One electron on the bare nuclei of C₄H₃NO₃ (SMILES O=C(O)c1ncco1)

The 11 nuclei of C₄H₃NO₃ are fixed by this idealized Z-matrix, in bohr and degrees:
O1
C2 O1 2.3
O3 C2 2.55 O1 119
C4 C2 2.75 O1 128 O3 180
N5 C4 2.5 C2 127 O1 180
C6 N5 2.6 C4 104 C2 180
C7 C6 2.6 N5 110 C4 0
O8 C7 2.55 C6 108 N5 0
H9 O3 1.85 C2 104 O1 0
H10 C6 2.05 N5 122 C4 180
H11 C7 2.05 C6 135 N5 180
One nonrelativistic electron in ℝ³ has H = −½Δ − Σ Zᵢ/rᵢ in atomic units. We enclose the deepest levels of this ion, C₄H₃NO₃⁵⁷⁺.

Bounds are rounded outwards (lower ones down, upper ones up). Percentages come from the printed numbers.

Near a nucleus Z, the other 10 attract by Φ + U₁ + U₂ + …, where the multipole Uₗ has the angular mean square (Mₗrˡ)²/(2l+1), so M₁ is the field. Its 1s level should be near e = −Z²/2 − Φ. Distances are shown rounded, but all sums use them unrounded.
O1: Φ = 6/2.3 + 8/4.18 + 6/4.54 + 7/6.83 + 6/8.53 + 6/7.93 + 8/5.48 + 1/4.12 + 1/10.5 + 1/9.39 ≈ 10.230, so e ≈ −42.230. The fields, 1.1 from C2, 0.46 from O3, 0.29 from C4, 0.27 from O8 and 6 more, combine to M₁ = 2.25; M₂ = 0.627 and M₃ = 0.225.
C2: Φ = 8/2.3 + 8/2.55 + 6/2.75 + 7/4.70 + 6/6.72 + 6/6.71 + 8/4.64 + 1/3.49 + 1/8.60 + 1/8.49 ≈ 14.317, so e ≈ −32.317. The fields, 1.5 from O1, 1.2 from O3, 0.79 from C4, 0.37 from O8 and 6 more, combine to M₁ = 0.224; M₂ = 0.851 and M₃ = 0.467.
O3: Φ = 8/4.18 + 6/2.55 + 6/4.42 + 7/5.26 + 6/7.77 + 6/8.49 + 8/6.84 + 1/1.85 + 1/9.33 + 1/10.4 ≈ 10.346, so e ≈ −42.346. The fields, 0.92 from C2, 0.46 from O1, 0.31 from C4, 0.29 from H9 and 6 more, combine to M₁ = 1.91; M₂ = 0.483 and M₃ = 0.190.
C4: Φ = 8/4.54 + 6/2.75 + 8/4.42 + 7/2.5 + 6/4.02 + 6/4.09 + 8/2.62 + 1/5.94 + 1/5.98 + 1/6.02 ≈ 15.065, so e ≈ −33.065. The fields, 1.2 from O8, 1.1 from N5, 0.79 from C2, 0.41 from O3 and 6 more, combine to M₁ = 0.479; M₂ = 0.793 and M₃ = 0.342.
N5: Φ = 8/6.83 + 6/4.70 + 8/5.26 + 6/2.5 + 6/2.6 + 6/4.26 + 8/4.28 + 1/7.08 + 1/4.08 + 1/6.29 ≈ 12.500, so e ≈ −37.000. The fields, 0.96 from C4, 0.89 from C6, 0.44 from O8, 0.33 from C7 and 6 more, combine to M₁ = 2.05; M₂ = 0.551 and M₃ = 0.231.
C6: Φ = 8/8.53 + 6/6.72 + 8/7.77 + 6/4.02 + 7/2.6 + 6/2.6 + 8/4.17 + 1/9.53 + 1/2.05 + 1/4.30 ≈ 12.099, so e ≈ −30.099. The fields, 1.0 from N5, 0.89 from C7, 0.46 from O8, 0.37 from C4 and 6 more, combine to M₁ = 2.02; M₂ = 0.564 and M₃ = 0.261.
C7: Φ = 8/7.93 + 6/6.71 + 8/8.49 + 6/4.09 + 7/4.26 + 6/2.6 + 8/2.55 + 1/10.0 + 1/4.19 + 1/2.05 ≈ 12.226, so e ≈ −30.226. The fields, 1.2 from O8, 0.89 from C6, 0.39 from N5, 0.36 from C4 and 6 more, combine to M₁ = 2.11; M₂ = 0.600 and M₃ = 0.288.
O8: Φ = 8/5.48 + 6/4.64 + 8/6.84 + 6/2.62 + 7/4.28 + 6/4.17 + 6/2.55 + 1/8.12 + 1/6.16 + 1/3.93 ≈ 12.179, so e ≈ −44.179. The fields, 0.92 from C7, 0.87 from C4, 0.38 from N5, 0.35 from C6 and 6 more, combine to M₁ = 1.94; M₂ = 0.533 and M₃ = 0.219.

Cutting space into disjoint balls and their exterior, with Neumann conditions, lowers every level. For a nucleus alone in a ball of radius d, the slopes of hydrogen's regular s and p solutions at Zd give floors, in units of Z²: O (d = 0.7) has its first two levels above −0.503×64 and −0.181×64; N (d = 0.8) has its first two levels above −0.503×49 and −0.181×49; C (d = 0.8) has its first two levels above −0.509×36 and −0.193×36; H (d = 0.5) has no level under −3.056. In C4's ball the others attract by at most Σ Z/(distance − 0.8) ≈ 8/3.74 + 6/1.95 + 8/3.62 + 7/1.7 + 6/3.22 + 6/3.29 + 8/1.82 + 1/5.14 + 1/5.18 + 1/5.22, which rounds up to 20.3. The exterior's potential is harmonic, so it is lowest on some ball's surface. For each ball, here are that attraction, the floors under its first two levels, and the floor under the potential on its surface.
ball | others | first | second | surface
O1 | 12.6 | −44.8 | −24.2 | −24.1
C2 | 19.6 | −38.0 | −26.6 | −27.1
O3 | 12.7 | −44.9 | −24.3 | −24.2
C4 | 20.3 | −38.7 | −27.3 | −27.8
N5 | 16.3 | −41.0 | −25.2 | −25.1
C6 | 15.9 | −34.3 | −22.9 | −23.4
C7 | 16.2 | −34.6 | −23.2 | −23.7
O8 | 15.2 | −47.4 | −26.8 | −26.7
H9 (the worst H) | 14.9 | −18.0 | – | −16.9
So at most 8 levels lie under ρ = −27.8, set by C4's surface, and the ground energy is at least −47.4, against −1682 for the united atom.

With that count, Temple's lower bound lies about σ²/(−27.8 − e) under the energy of a trial function with variance σ². A plain 1s has σ² ≈ M₁²/Z² + 9M₂²/2Z⁴ + 45M₃²/Z⁶. The factor 1 + Σ Uₗ(1/(lZ²) + r/((l+1)Z)), over l ≤ L, cancels those multipoles and gains about 9M₁²/4Z⁴ + 15M₂²/2Z⁶ + 525M₃²/8Z⁸.
O1: σ² ≈ 2.25²/64 + 0.627²/910 + 0.225²/5825 ≈ 0.080, and with every remainder bounded it is at most 0.080, costing 0.080/14.4 = 0.0056. Polarizing gains 0.0028 + 1.1×10⁻⁵ + 2.0×10⁻⁷, and leaves σ² ≤ 0.00071, 7.6×10⁻⁵, 6.2×10⁻⁵ for L = 1, 2, 3.
C2: σ² ≈ 0.224²/36 + 0.851²/288 + 0.467²/1037 ≈ 0.0041, and with every remainder bounded it is at most 0.0044, costing 0.0044/4.52 = 0.00097. Polarizing gains 8.7×10⁻⁵ + 0.00012 + 8.5×10⁻⁶, and leaves σ² ≤ 0.0029, 0.00028, 3.0×10⁻⁵ for L = 1, 2, 3.
O3: σ² ≈ 1.91²/64 + 0.483²/910 + 0.190²/5825 ≈ 0.057, and with every remainder bounded it is at most 0.058, costing 0.058/14.5 = 0.0040. Polarizing gains 0.0020 + 6.7×10⁻⁶ + 1.4×10⁻⁷, and leaves σ² ≤ 0.00040, 4.1×10⁻⁵, 3.3×10⁻⁵ for L = 1, 2, 3.
C4: σ² ≈ 0.479²/36 + 0.793²/288 + 0.342²/1037 ≈ 0.0087, and with every remainder bounded it is at most 0.0089, costing 0.0089/5.27 = 0.0017. Polarizing gains 0.00040 + 0.00010 + 4.6×10⁻⁶, and leaves σ² ≤ 0.0025, 0.00015, 1.9×10⁻⁵ for L = 1, 2, 3.
N5: σ² ≈ 2.05²/49 + 0.551²/534 + 0.231²/2614 ≈ 0.086, and with every remainder bounded it is at most 0.087, costing 0.087/9.20 = 0.0095. Polarizing gains 0.0039 + 1.9×10⁻⁵ + 6.1×10⁻⁷, and leaves σ² ≤ 0.00085, 0.00016, 0.00013 for L = 1, 2, 3.
C6: σ² ≈ 2.02²/36 + 0.564²/288 + 0.261²/1037 ≈ 0.11, and with every remainder bounded it is at most 0.12, costing 0.12/2.30 = 0.052. Polarizing gains 0.0071 + 5.1×10⁻⁵ + 2.7×10⁻⁶, and leaves σ² ≤ 0.0022, 0.00051, 0.00042 for L = 1, 2, 3.
C7: σ² ≈ 2.11²/36 + 0.600²/288 + 0.288²/1037 ≈ 0.12, and with every remainder bounded it is at most 0.13, costing 0.13/2.43 = 0.053. Polarizing gains 0.0077 + 5.8×10⁻⁵ + 3.2×10⁻⁶, and leaves σ² ≤ 0.0025, 0.00062, 0.00051 for L = 1, 2, 3.
O8: σ² ≈ 1.94²/64 + 0.533²/910 + 0.219²/5825 ≈ 0.059, and with every remainder bounded it is at most 0.060, costing 0.060/16.4 = 0.0037. Polarizing gains 0.0021 + 8.1×10⁻⁶ + 1.9×10⁻⁷, and leaves σ² ≤ 0.00040, 4.3×10⁻⁵, 3.3×10⁻⁵ for L = 1, 2, 3.

Lehmann's method treats the 8 functions together: if (H−λ)(H−ρ) is negative on the span of m of them, m levels lie between λ and ρ. Terms between sites are bounded by Cauchy–Schwarz. This and Ritz's upper bounds take 1.3 s of interval arithmetic. The table has each level's enclosure without polarization, its widths before rounding as L grows, and the best enclosure.
level | near | L=0 | widths at L=1, 2, 3 | best | width/Φ
1 | O8 | [−44.1826, −44.1789] | 2×10⁻⁵, 2×10⁻⁶, 2×10⁻⁶ | [−44.181007, −44.181004] | 2×10⁻⁵%
2 | O3 | [−42.3498, −42.3458] | 3×10⁻⁵, 3×10⁻⁶, 2×10⁻⁶ | [−42.347825, −42.347822] | 3×10⁻⁵%
3 | O1 | [−42.2359, −42.2302] | 5×10⁻⁵, 5×10⁻⁶, 4×10⁻⁶ | [−42.233101, −42.233096] | 5×10⁻⁵%
4 | N5 | [−37.0097, −37.0002] | 9×10⁻⁵, 1×10⁻⁵, 1×10⁻⁵ | [−37.00422, −37.00419] | 0.0002%
5 | C4 | [−33.0672, −33.0654] | 0.0005, 3×10⁻⁵, 5×10⁻⁶ | [−33.066000, −33.065994] | 4×10⁻⁵%
6 | C2 | [−32.31772, −32.31676] | 0.0006, 6×10⁻⁵, 9×10⁻⁶ | [−32.316983, −32.316973] | 7×10⁻⁵%
7 | C7 | [−30.278, −30.225] | 0.001, 0.0003, 0.0002 | [−30.2336, −30.2333] | 0.002%
8 | C6 | [−30.149, −30.098] | 0.0009, 0.0002, 0.0002 | [−30.1059, −30.1057] | 0.002%

The O levels spread over at least 1.94, from O8 up to O1. The C levels spread over at least 2.96, from C4 up to C6. To more digits C7's e is in [−30.2255656, −30.2255655], so level 7 lies between 0.00773 and 0.00804 below it. The balls' −47.4 was 7.3% too low.